The three lowest ¹D° levels of Li⁺, with the nucleus screened at κ = 0.02

Two electrons move in continuous space around a fixed nucleus of charge 3. In atomic units,
H = p₁²/2 + p₂²/2 − 3exp(−0.02r₁)/r₁ − 3exp(−0.02r₂)/r₂ + 1/r₁₂.
The ¹D° sector has L = 2, odd parity and symmetry in the positions of 1 and 2. It has no s orbitals, so its continuum starts at E∞, the screened 2p energy of Li²⁺. Enclose its lowest levels E₁ ≤ E₂ ≤ E₃, relative to the binding energies Bₖ = E∞ − Eₖ, taking the bound on E₄ from a homotopy.

Bounds and the final ranges are rounded outwards (lower ends down, upper ends up), but Ritz values along the path to the nearest. Gaps, shortfalls and margins come from the printed numbers, unless stated otherwise.

The start. Dropping 1/r₁₂ leaves H(0), two electrons in −3exp(−0.02r)/r. Counting nodes in interval arithmetic gives −1.0659870727 ≤ E∞ ≤ −1.0659870725. Every other orbital with l ≥ 1 lies above −0.45, and twice that exceeds E∞, so below E∞ one electron stays in 2p. Screening raises a level by between 0 and 0.06:
orbital | Coulomb | screened ≥ | Coulomb + 0.06
3d | −0.50000 | −0.44205 | −0.44000
4d | −0.28125 | −0.22526 | −0.22125
5d | −0.18000 | −0.12639 | −0.12000
6d | −0.12500 | −0.07414 | −0.06500
7d | −0.09184 | −0.04403 | −0.03184
8d | −0.07031 | −0.02579 | −0.01031
9d | −0.05556 | −0.01449 | 0.00444
10d | −0.04500 | −0.00752 | 0.01500
11d | −0.03719 | −0.00336 | 0.02281
Adding E∞, the lowest ¹D° levels of H(0) are at least −1.50804 (2p3d), −1.29125 (2p4d), −1.19238 (2p5d), −1.14013 (2p6d), −1.11002 (2p7d), −1.09178 (2p8d), −1.08048 (2p9d), −1.07351 (2p10d) and −1.06935 (2p11d).

The homotopy. H(t) = H(0) + t/r₁₂ increases with t, so a lower bound on a level holds for all later t. Each step picks a t at which level j is still under the known bound ρ on level j + 1, and bounds level j by Temple's inequality, Eⱼ ≥ ⟨H⟩ − σ²/(ρ − ⟨H⟩), for a function of 165 terms with variance σ². It starts from H(0)'s level 9, and rounds each bound down:
t | known | ⟨H(t)⟩ | σ² | new
0.19 | E₉ ≥ −1.06935 | −1.069426 | 6.18e-9 | E₈ ≥ −1.06951
0.395 | E₈ ≥ −1.06951 | −1.069638 | 2.50e-8 | E₇ ≥ −1.06984
0.615 | E₇ ≥ −1.06984 | −1.070055 | 5.59e-8 | E₆ ≥ −1.07032
0.855 | E₆ ≥ −1.07032 | −1.070612 | 9.84e-8 | E₅ ≥ −1.07095
1 | E₅ ≥ −1.07095 | −1.076903 | 1.71e-7 | E₄ ≥ −1.07694
So the index falls from 9 to 4, and that level's Ritz value at t = 1 is −1.07690.

The lowest Ritz values along the path, in the homotopy's space of 165 terms, with – for those above E∞:
t | E₁ | E₂ | E₃ | E₄ | E₅
0 | −1.50803 | −1.29124 | −1.19237 | −1.14012 | −1.11001
0.25 | −1.43974 | −1.25087 | −1.16616 | −1.12200 | −1.09696
0.5 | −1.37469 | −1.21312 | −1.14189 | −1.10537 | −1.08513
0.75 | −1.31311 | −1.17809 | −1.11963 | −1.09030 | −1.07461
1 | −1.25529 | −1.14588 | −1.09946 | −1.07690 | –

Temple and Lehmann. Take the bound on E₄ as ρ = −1.07694. No level lies between E₃ and ρ, so (H − E₃)(H + 1.07694) ≥ 0. Any ψ with ⟨H⟩ < −1.07694 and variance σ² then gives E₃ ≥ ⟨H⟩ − σ²/(−1.07694 − ⟨H⟩). Temple's bound uses the third Rayleigh–Ritz function, and Lehmann's the function that maximizes the right-hand side, among
ψ = [Aw₂P(Ω) + Aw₁P(Ω − 2)] exp(−1.5r₁ − 0.52r₂) + Aw₂P(Ω − 2) exp(−2.2r₁ − 2.2r₂) + (1 ↔ 2),
where wⱼ = xⱼ + iyⱼ, A = w₁z₂ − z₁w₂, and each P(n) is any polynomial of degree n in r₁, r₂, r₁₂ (absent for n < 0). The table gives the Ritz upper bound, that function's variance, the two lower bounds, and the gap from Lehmann to Ritz.
Ω | terms | Ritz | σ² | Temple | Lehmann | gap/B₃ | seconds
1 | 4 | −0.448 | 0.227 | – | – | – | 0.07
2 | 12 | −1.0862 | 0.00313 | −1.43 | −1.152 | 2.0 | 0.3
3 | 28 | −1.0972 | 0.00106 | −1.150 | −1.112 | 0.44 | 0.6
4 | 55 | −1.09921 | 1.62e-4 | −1.1065 | −1.10017 | 0.029 | 1
5 | 96 | −1.09943 | 2.73e-5 | −1.1007 | −1.09955 | 0.0036 | 2
6 | 154 | −1.0994604 | 2.77e-6 | −1.09959 | −1.0994680 | 2.3e-4 | 4
Up to Ω = 1 the Ritz value exceeds −1.07694, so no lower bound is given. Interval arithmetic certifies −1.0994680 ≤ E₃ ≤ −1.0994604, and the upper bound gives the scale B₃ ≈ 0.03347.

A certificate of 10 terms:
ψ = (1 − 0.204r₂ + 0.0756r₁₂ − 0.0133r₂² − 0.0204r₂r₁₂ + 0.00225r₂³ + 0.00121r₂²r₁₂) Aw₂ exp(−1.5r₁ − 0.52r₂) + (−0.0857 + 0.0113r₂) Aw₁ exp(−1.5r₁ − 0.52r₂) + (0.655r₁₂) Aw₂ exp(−2.2r₁ − 2.2r₂) + (1 ↔ 2)
has ⟨H⟩ ≈ −1.0967 and σ² ≈ 3.14e-4. Subtracting 3.14e-4/0.01976 gives E₃ ≥ −1.113, which is 0.40 B₃ short of the upper bound. Refitting without each term in turn, with unrounded coefficients, multiplies the shortfall by 2.0, 1.3, 1.7, 1.1, 1.8, 2.1, 1.7, 1.4, 1.3, 1.2.

What mattered for E₃. With the space at Ω = 5 restricted in one way at a time, the unrounded bounds lie this far from the unrounded Ritz value at Ω = 6, in units of B₃:
restriction | terms | Ritz above | Lehmann below
full space | 96 | 7.2e-4 | 0.0025
without exp(−2.2r₁ − 2.2r₂) | 76 | 0.0015 | 0.011
no r₁₂ in P | 41 | 0.0055 | 0.17
even powers of r₁₂ in P | 60 | 0.0013 | 0.075
P linear in r₁₂ | 68 | 7.4e-4 | 0.0051
P quadratic in r₁₂ | 84 | 7.2e-4 | 0.0026
only the factor Aw₂ | 76 | 8.6e-4 | 0.0059

Level 2. The lower bound on E₃, rounded down, now serves as ρ = −1.0995, with
ψ = [Aw₂P(Ω) + Aw₁P(Ω − 2)] exp(−1.5r₁ − 0.65r₂) + Aw₂P(Ω − 2) exp(−2.2r₁ − 2.2r₂) + (1 ↔ 2).
Ω | terms | Ritz | σ² | Temple | Lehmann | gap/B₂ | seconds
1 | 4 | −1.135 | 0.00321 | −1.226 | −1.217 | 1.0 | 0.06
2 | 12 | −1.144 | 8.69e-4 | −1.164 | −1.155 | 0.14 | 0.3
3 | 28 | −1.14580 | 7.90e-5 | −1.1476 | −1.14642 | 0.0078 | 0.4
4 | 55 | −1.145873 | 9.78e-6 | −1.14609 | −1.145950 | 9.6e-4 | 0.7
5 | 96 | −1.1458780 | 6.44e-7 | −1.145892 | −1.1458843 | 7.9e-5 | 2
6 | 154 | −1.14587819 | 4.74e-8 | −1.1458793 | −1.14587870 | 6.4e-6 | 4
So −1.14587870 ≤ E₂ ≤ −1.14587819, and the upper bound gives the scale B₂ ≈ 0.07989.

A certificate of 9 terms:
ψ = (1 − 0.31r₂ + 0.097r₁₂ + 0.045r₂² − 0.022r₂r₁₂ + 0.00074r₁r₁₂ − 0.0037r₂³ − 0.00012r₁r₂r₁₂ + 0.0005r₂r₁₂²) Aw₂ exp(−1.5r₁ − 0.65r₂) + (1 ↔ 2)
has ⟨H⟩ ≈ −1.14562 and σ² ≈ 1.52e-4. Subtracting 1.52e-4/0.04612 gives E₂ ≥ −1.1490, which is 0.039 B₂ short of the upper bound. Refitted without each term in turn, the shortfall grows by factors of 10, 5.9, 3.9, 3.2, 2.6, 1.0, 4.0, 1.0, 1.5.

Where the slack in E₂ is. By quadrature, each range of the larger distance holds these shares of the Ritz function's probability and variance:
max(r₁, r₂) | probability at Ω = 5 | σ² at Ω = 2 | σ² at Ω = 5
below 0.7 | < 0.1% | 6.2% | 11.6%
0.7 to 3 | 6.5% | 53.8% | 55.9%
3 to 10 | 42.2% | 30.6% | 24.6%
10 to 30 | 51.3% | 9.4% | 7.8%
above 30 | < 0.1% | < 0.1% | 0.1%

Level 1. The lower bound on E₂, rounded down, now serves as ρ = −1.146, with
ψ = [Aw₂P(Ω) + Aw₁P(Ω − 2)] exp(−1.5r₁ − 1.1r₂) + Aw₂P(Ω − 2) exp(−2.2r₁ − 2.2r₂) + (1 ↔ 2).
Ω | terms | Ritz | σ² | Temple | Lehmann | gap/B₁ | seconds
0 | 1 | −1.204 | 0.0234 | −1.61 | −1.61 | 2.1 | 0.04
1 | 4 | −1.246597 | 0.00497 | −1.297 | −1.272 | 0.13 | 0.08
2 | 12 | −1.254286 | 0.00116 | −1.265 | −1.2564 | 0.011 | 0.3
3 | 28 | −1.255205 | 1.60e-4 | −1.2567 | −1.25537 | 8.7e-4 | 0.5
4 | 55 | −1.2552839 | 1.31e-5 | −1.25541 | −1.2552939 | 5.3e-5 | 0.8
5 | 96 | −1.25528869 | 9.24e-7 | −1.2552972 | −1.25528947 | 4.1e-6 | 2
6 | 154 | −1.255288946 | 5.31e-8 | −1.25528944 | −1.255289004 | 3.1e-7 | 7
At Ω = 2, by the unrounded values, Lehmann gives up about 0.0015 in ⟨H⟩ to cut σ² from 0.00116 to 3.72e-4. So −1.255289004 ≤ E₁ ≤ −1.255288946, and the upper bound gives the scale B₁ ≈ 0.1893.

A certificate of 8 terms:
ψ = (r₂ + 0.24r₁₂ + 0.021r₂³ − 0.021r₁r₂² + 0.019r₁r₂r₁₂) Aw₂ exp(−1.5r₁ − 1.1r₂) + (−0.66) Aw₁ exp(−1.5r₁ − 1.1r₂) + (2.1r₂ + 1.6r₁) Aw₂ exp(−2.2r₁ − 2.2r₂) + (1 ↔ 2)
has ⟨H⟩ ≈ −1.25382 and σ² ≈ 3.25e-4. Subtracting 3.25e-4/0.10782 gives E₁ ≥ −1.2569, which is 0.0085 B₁ short of the upper bound. Refitted without each term in turn, the shortfall grows by factors of 22, 4.8, 4.2, 2.1, 2.2, 5.4, 4.3, 2.0.

Uncertified moments of three trial functions for E₁, where a cusp is the mean logarithmic slope of ψ/A at contact:
function | Ritz, Ω = 2 | Lehmann, Ω = 2 | Ritz, Ω = 6
⟨r₁⟩ = ⟨r₂⟩ | 3.092 | 2.959 | 3.174
⟨r₁₂⟩ | 4.972 | 4.736 | 5.126
⟨1/r₁₂⟩ | 0.2276 | 0.2380 | 0.2232
cusp in r₁ (Kato's value: −1.5) | −1.512 | −1.503 | −1.500

What the starting level buys:
start at t = 0 | steps in t | E₄ ≥ | margin over E₃'s upper bound, in B₃
E₄ ≥ −1.14013 | none | −1.14013 | too low
E₅ ≥ −1.11002 | 0.42 | −1.11078 | too low
E₆ ≥ −1.09178 | 0.35, 0.705 | −1.09321 | 0.19
E₇ ≥ −1.08048 | 0.29, 0.59, 0.9 | −1.08237 | 0.51
E₈ ≥ −1.07351 | 0.24, 0.485, 0.75, 1 | −1.07699 | 0.67
E₉ ≥ −1.06935 | 0.19, 0.395, 0.615, 0.855, 1 | −1.07694 | 0.67

What follows. One unit of energy is about 27.211 eV, and the approximate values come from the lower ends. The last 2 columns show how far each lower bound falls short of the best upper one, divided by that level's scale.
k | Bₖ | ≈ Bₖ in eV | H(0) | Lehmann
1 | 0.189301873 to 0.189301932 | 5.15 | 1.3 | 3.1e-7
2 | 0.07989111 to 0.07989163 | 2.17 | 1.8 | 6.4e-6
3 | 0.0334733 to 0.0334810 | 0.911 | 2.8 | 2.3e-4
The fourth ¹D° level is bound by at most 0.011.